Weighted cluster bounds for the Hubbard model on the chain of linked pentagons at n = 9/10

Spin-½ electrons move on an infinite one-dimensional lattice with sites A, B, C, D and E in each cell. Each cell's bonds, with the far end's cell offset in brackets, are of four types:
  α (in pentagons): A–B, C–D, with t = 1
  β (in pentagons): A–E, D–E, with t = 1
  γ (in pentagons): B–C, with t = 1
  δ (links): D–A(1), with t = 1.5
Coordination numbers are 3 for A and D, and 2 for B, C and E.

  H = −Σ_bonds t T_ij + Σ_sites U d_i,

with T_ij = Σ_σ (c†_iσ c_jσ + h.c.), n_i = n_i↑ + n_i↓ and d_i = n_i↑ n_i↓. Here U = 2. There are n = 9/10 electrons per site, or 9/2 per cell, and e is the ground-state energy per site. How well do clusters of 2 to 7 sites, and stars, bound e from below?

Bounds are rounded outwards (lower ones down, upper ones up), and levels are rounded down unless marked “about”. Unless stated otherwise, gaps and percentages come from the printed numbers.

Single bonds. Sharing each site's terms equally among its bonds writes H − μ Σ n_i, with μ = −1.2, as a sum of two-site operators h.
  α, 2 per cell (1 = A, 2 = B): h = −T_12 + (2/3) d_1 + d_2 + 0.4 n_1 + 0.6 n_2. With N = 0 to 4 electrons the lowest levels are 0, 0.5 − 0.1√101 ≥ −0.5050, −0.6481, 7/3 − (1/15)√241 ≥ 1.2983 and 11/3.
  β, 2 per cell (1 = A, 2 = E): the same h as α.
  γ, 1 per cell (1 = B, 2 = C): h = −T_12 + (d_1 + d_2) + 0.6(n_1 + n_2). The levels are 0, −0.4, 1.7 − 0.5√17 ≥ −0.3616, 1.8 and 4.4.
  δ, 1 per cell (1 = D, 2 = A): h = −1.5 T_12 + (2/3)(d_1 + d_2) + 0.4(n_1 + n_2). The levels are 0, −1.1, 17/15 − (1/3)√82 ≥ −1.8852, 11/30 and 44/15.
A cell has ⟨Σ n_i⟩ = 4.5, so e ≥ [2 × (−0.6481) + 2 × (−0.6481) − 0.4 − 1.8852 − 1.2 × 4.5]/5 ≥ −2.0556.

Stars. Give each site its own terms, with μ = 0.6, and half of each of its bonds. Its neighbours then enter through a single orbital 2, with hopping ½√(Σt²).
  A and D: Σt² = 2 × 1² + 1.5², so h = −√1.0625 T_12 + 2 d_1 − 0.6 n_1, with lowest levels 0, −0.3 − 0.05√461 ≥ −1.3736, −2.2447, 0.1 − 0.15√69 ≥ −1.1460 and 0.8 for N = 0 to 4.
  B and C: Σt² = 2 × 1², so h = −√0.5 T_12 + 2 d_1 − 0.6 n_1, with lowest levels 0, −0.3 − 0.1√59 ≥ −1.0682, −1.6268, 0.1 − 0.3√11 ≥ −0.8950 and 0.8 for N = 0 to 4.
  E: Σt² = 2 × 1², so h = −√0.5 T_12 + 2 d_1 − 0.6 n_1, with lowest levels 0, −0.3 − 0.1√59 ≥ −1.0682, −1.6268, 0.1 − 0.3√11 ≥ −0.8950 and 0.8 for N = 0 to 4.
So e ≥ [2 × (−2.2447) + 2 × (−1.6268) − 1.6268 + 0.6 × 4.5]/5 ≥ −1.3340.

Upper bounds come from trial states. Uncorrelated sites, filled at random so as to minimize just the on-site terms, have energy 0. A Hartree–Fock state (local spins up to 0.24, a net spin of 0.05 per site) gives e ≤ −1.0181. Matrix-product states of bond dimension 16, 40 and 100 give e ≤ −1.0573, −1.0728 and −1.0757. A gap is the distance from a lower bound to −1.0757, relative to the energy 1.0757 gained over the uncorrelated sites.

Anderson's clusters. Averaging a ground state over the lattice's symmetries keeps its energy and gives equivalent terms equal means. The equivalent sites are A ~ D and B ~ C. So if a cluster operator h has the same total coefficient, for each type of term, as one cell of H − μ Σ n_i, then 5e − 4.5μ = ⟨h⟩, which is at least the lowest level λ of h over all sectors of particle number and Sᶻ. Each bound has its own best μ, and a cluster's means refer to a mixture of the lowest states of h with the right density. Several clusters (I, II, …) may share h, and then their λ add. In equal sharing, each of them counts once for every symmetric copy that it has per cell. The table gives the lower bound on e when each total is shared equally, and when the shares are optimized. Sites are named by position, so B1 is site B of cell 1.
row | sites | shape | bonds | largest sector | equal weights | optimized | gap | seconds
(a) | C0 D0 A1; D0 E0 A1; A0 B0 C0 | path; path; path | 1α 1δ; 1β 1δ; 1α 1γ | 9 | −1.5982 | −1.5255 | 42% | 0.2
(b) | A0 B0 C0; D0 E0 A1; A0 D0 E0 | path; path; path | 1α 1γ; 1β 1δ; 2β | 9 | −1.5996 | −1.5260 | 42% | 0.2
(c) | C0 D0 E0 A1; B0 C0 D0 A1; A0 D0 E0 A1 | star; path; path | 1α 1β 1δ; 1α 1γ 1δ; 2β 1δ | 36 | −1.4344 | −1.2790 | 19% | 0.7
(d) | C0 D0 E0 A1; A0 B0 C0 D0; A0 B0 D0 E0 | star; path; path | 1α 1β 1δ; 2α 1γ; 1α 2β | 36 | −1.4617 | −1.2674 | 18% | 0.5
(e) | B0 C0 D0 E0 A1; A0 B0 C0 D0 E0 | tree; 5-ring | 1α 1β 1γ 1δ; 2α 2β 1γ | 100 | −1.2814 | −1.1942 | 11% | 0.4
(f) | A0 B0 C0 D0 E0 A1 | 5-ring, one dangling site | 2α 2β 1γ 1δ | 400 | −1.2425 | −1.1791 | 9.6% | 0.4
(g) | D0 A1 B1 C1 D1 E1 A2 | 5-ring, two dangling sites | 2α 2β 1γ 2δ | 1225 | −1.1676 | −1.1487 | 6.8% | 0.8

Number the sites as listed, from 1. Row (a) has bonds α 12, δ 23 in I, β 12, δ 13 in II and α 12, γ 23 in III. Its optimized weights, at μ = 0.53, round to
  h on I = −0.44 T_12 − 0.27 T_23 + 0.71 d_2 − 0.05 d_3 + 0.34 d_1 − 0.2 n_2 − 0.01 n_3 − 0.06 n_1.
  h on II = −2 T_12 − 1.23 T_13 + 3.09 d_1 − 0.3 d_3 + 2 d_2 − 0.85 n_1 + 0.02 n_3 − 0.53 n_2.
  h on III = −1.56 T_12 − T_23 + 0.55 d_1 + 3.63 d_2 + 0.03 d_3 − 0.02 n_1 − 0.92 n_2 − 0.08 n_3.
With 0, 1, 2, … electrons the lowest levels are about 0.00, −0.65, −1.089, −1.091, −1.092, −0.44, 0.46 on I; 0.00, −2.98, −5.051, −5.047, −5.046, −2.03, 2.07 on II; 0.00, −2.38, −3.871, −3.874, −3.81, −1.56, 2.17 on III. The proved minima give e ≥ [−1.0921 − 5.0515 − 3.8741 + 0.53 × 4.5]/5 ≥ −1.5266. A separate certificate, not shown, has less rounded coefficients, and its own minima over all particle numbers give −1.5255.

Row (e) has bonds α 23, β 34, γ 12, δ 35 in I and α 12 34, β 15 45, γ 23 in II. Its optimized weights, at μ = 0.38, round to
  h on I = −0.95 T_23 − 1.11 T_34 − 0.11 T_12 − 1.5 T_35 + 3.22 d_3 + 0.6 d_5 + 0.1 d_1 + 0.43 d_2 + 0.59 d_4 − 0.87 n_3 − 0.16 n_5 + 0.03 n_1 − 0.09 n_2 − 0.13 n_4.
  h on II = −1.05(T_12 + T_34)/2 − 0.89(T_15 + T_45)/2 − 0.89 T_23 + 0.18(d_1 + d_4)/2 + 3.47(d_2 + d_3)/2 + 1.41 d_5 + 0.27(n_1 + n_4)/2 − 0.7(n_2 + n_3)/2 − 0.25 n_5.
The levels are about 0.00, −2.63, −4.47, −4.584, −4.612, −4.613, −4.42, −4.08, −3.71, −1.19, 2.50 on I; 0.00, −1.46, −2.56, −2.99, −3.069, −3.073, −3.038, −2.03, −0.52, 1.30, 3.70 on II. The proved minima give e ≥ [−4.6131 − 3.0726 + 0.38 × 4.5]/5 ≥ −1.1952. A separate certificate with less rounded coefficients gives −1.1942.

Row (f) has bonds α 12 34, β 15 45, γ 23, δ 46. Its optimized weights, at μ = 0.39, round to
  h = −0.53 T_12 − 1.47 T_34 − 0.46 T_15 − 1.54 T_45 − T_23 − 1.5 T_46 + 0.39 d_1 + 2.89 d_4 + 0.72 d_6 + 1.72 d_2 + 2.28 d_3 + 2 d_5 − 0.52 n_4 − 0.26 n_6 − 0.27 n_2 − 0.51 n_3 − 0.39 n_5.
The levels are about 0.00, −3.15, −5.70, −6.70, −7.33, −7.651, −7.650, −7.15, −6.41, −4.55, −2.28, 1.52, 6.10. The proved minimum gives e ≥ [−7.6506 + 0.39 × 4.5]/5 ≥ −1.1792. A separate certificate with less rounded coefficients gives −1.1791.

Row (g) has bonds α 23 45, β 26 56, γ 34, δ 12 57. In its certificate, at μ = 0.47, h is the sum over rows of the coefficient times the average of the operators.
operators | equal share | mean at equal shares (uncertified) | optimized coefficient, rounded
d_i on A and D, total 4:
  d_1, d_7 | 1/2 | 0.06 | 0.69
  d_2, d_5 | 1/2 | 0.21 | 3.31
n_i on A and D, total −0.94:
  n_1, n_7 | 1/2 | 0.68 | −0.41
  n_2, n_5 | 1/2 | 0.98 | −0.53
The terms that leave no choice add −2(T_23 + T_45)/2 − 2(T_26 + T_56)/2 − T_34 − 1.5(T_12 + T_57)/2 + 4(d_3 + d_4)/2 + 2 d_6 − 0.94(n_3 + n_4)/2 − 0.47 n_6.
The levels are about 0.00, −2.49, −4.73, −5.84, −6.76, −7.48, −7.858, −7.859, −7.58, −6.95, −6.20, −3.68, −1.03, 2.13, 5.30. The proved minimum gives e ≥ [−7.8590 + 0.47 × 4.5]/5 = −1.1488. A separate certificate with less rounded coefficients gives −1.1487. Equal weights let ⟨n_2⟩ exceed ⟨n_1⟩ by 0.30, and the optimum brings both to about 0.87.

Reweighting (g) gains 0.0189, or 21% of its gap at equal weights. By the unrounded bounds of separate runs, reweighting only d_i gives over 99% of that gain and only n_i gives 69%.

The gap 0.0730 of (g) splits among the terms of H by the difference of their uncertified means:
term | coefficient per site | mean in the bound | in the best trial state | part of the gap
T_ij on α bonds | −0.4 | 0.791 | 0.722 | 0.028
T_ij on β bonds | −0.4 | 0.979 | 0.902 | 0.031
T_ij on γ bonds | −0.2 | 1.508 | 1.521 | −0.003
T_ij on δ bonds | −0.3 | 1.406 | 1.322 | 0.025
d_i on A and D | 0.8 | 0.149 | 0.156 | 0.006
d_i on B and C | 0.8 | 0.158 | 0.146 | −0.010
d_i on E | 0.4 | 0.092 | 0.083 | −0.004

Result: −1.1487 ≤ e ≤ −1.0757, a gap of 6.8%. The lower bound comes from the separate certificate for row (g). The best mean-field energy found, −1.0181, is too high by 0.0576 to 0.1306.